Bound states of a network with four attractive vertices and three leads

The wires are AI, CD, FI of length 1; AB, AC, DE, EF, EG, EH of length 2. Half-infinite leads start at D, E and F. A continuous ψ has the energy ∫ψ′² + Σαψ(vertex)², with α = −2 at C and I; α = −1 at E and F; α = 0 at A, B, D, G and H. Count the levels λ = −κ² below the continuum, and bound them.

Bounds on λ and κ are rounded outwards (lower ones down, upper ones up), and for the supersolution κ coth κℓ is rounded down and κ/sinh κℓ up. Percentages and factors come from the printed bounds, and are rounded up.

For given vertex values, named after the vertices, the least energy is approached with ψ linear on the wires and nearly constant on the leads:

2A² + B²/2 − C²/2 + 3D²/2 + E² + F²/2 + G²/2 + H²/2 − AB − AC − 2AI − 2CD − DE − EF − EG − EH − 2FI
= (1/2)(B − A)² + (1/2)(G − E)² + (1/2)(H − E)² + (3/2)(A − C/3 − 2I/3)² − (2/3)(C + 3D/2 + I/2)² + 3(D − E/6 + I/6)² − (1/12)(E + 6F − I)² + (7/2)(F − 3I/7)² − (8/7)I².

With three negative squares, there are exactly three negative levels.

Cutting every wire at its midpoint lowers all levels, and forcing ψ = 0 at a vertex's neighbours raises the lowest. Either way, each attractive vertex is left at the centre of a star, whose κ solves one equation.

vertex | cut star | pinned star
C | κ[tanh(κ/2) + tanh(κ)] = 2, κ ≤ 1.362 | κ[coth(κ) + coth(2κ)] = 2, κ ≥ 0.742
E | κ[1 + 4 tanh(κ)] = 1, κ ≤ 0.398 | unbound: Σ1/ℓ = 2 ≥ 1
F | κ[1 + tanh(κ/2) + tanh(κ)] = 1, κ ≤ 0.562 | unbound: Σ1/ℓ = 3/2 ≥ 1
I | κ[2 tanh(κ/2)] = 2, κ ≤ 1.544 | unbound: Σ1/ℓ = 2 ≥ 2

So −2.39 ≤ λ₁ ≤ −0.550.

For given vertex values, the least energy plus κ²∫ψ² is a quadratic form. Its matrix Q has the diagonal α + κ×(leads) + Σκ coth κℓ and the off-diagonals −κ/sinh κℓ. At κ = 0.99, (κ coth κℓ, κ/sinh κℓ) is (1.307, 0.854) for ℓ = 1; (1.028, 0.279) for ℓ = 2. Rounded down and applied to (18, 5, 49, 13, 3, 20, 1, 1, 53), Q gives

A: 3.363×18 − 0.279×(5 + 49) − 0.854×53 = 0.206
B: 1.028×5 − 0.279×18 = 0.118
C: 0.335×49 − 0.279×18 − 0.854×13 = 0.291
D: 3.325×13 − 0.854×49 − 0.279×3 = 0.542
E: 4.102×3 − 0.279×(13 + 20 + 1 + 1) = 2.541
F: 2.325×20 − 0.279×3 − 0.854×53 = 0.401
G: 1.028×1 − 0.279×3 = 0.191
H: 1.028×1 − 0.279×3 = 0.191
I: 0.614×53 − 0.854×(18 + 20) = 0.09

Such a positive vector with no negative row (a supersolution) makes Q positive semidefinite, so λ₁ ≥ −0.9801. In general Q has one negative pivot for each level below −κ². Take the pivots from A to I.

At κ = 0.986 they are 3.35, 1.00, 0.306, 0.928, 4.00, 2.30, 1.01, 1.00, 0.0022, and at 0.985 the negative one is I's −0.0016, so −0.9722 ≤ λ₁ ≤ −0.9702.
At κ = 0.899 they are 3.16, 0.920, 0.175, −1.29, 3.77, 2.08, 0.925, 0.924, 0.00067, and at 0.898 the negative ones are D's −1.3 and I's −0.0036, so −0.8083 ≤ λ₂ ≤ −0.8064.
At κ = 0.134 they are 2.03, 0.392, −0.639, 3.21, 1.11, 0.431, 0.178, −0.448, 0.0019, and at 0.133 the negative ones are C's −0.64, H's −0.46 and I's −0.023, so −0.01796 ≤ λ₃ ≤ −0.01768.

Against those upper bounds, κ² of the deepest cut stars overstates the binding energies by at most a factor of 2.5, a factor of 2.4 and a factor of 18, and the supersolution, with κ set just above the numerical ground state's, overstates the first by at most 1.1%.

With R the inverse of the zero-energy form's matrix, changing one α by −1/Rᵥᵥ makes that form singular, and a level passes through zero.

vertex | α | Rᵥᵥ | the count becomes
A | 0 | 1/8 | 4 for α < −8
B | 0 | 17/8 | 4 for α < −8/17 ≈ −0.471
C | −2 | −7/8 | 2 for α ≥ −6/7 ≈ −0.857
D | 0 | 1/8 | 4 for α < −8
E | −1 | −31/8 | 2 for α ≥ −23/31 ≈ −0.742
F | −1 | 1/8 | 4 for α < −9
G | 0 | −15/8 | 2 for α ≥ 8/15 ≈ 0.533
H | 0 | −15/8 | 2 for α ≥ 8/15 ≈ 0.533
I | −2 | −7/8 | 2 for α ≥ −6/7 ≈ −0.857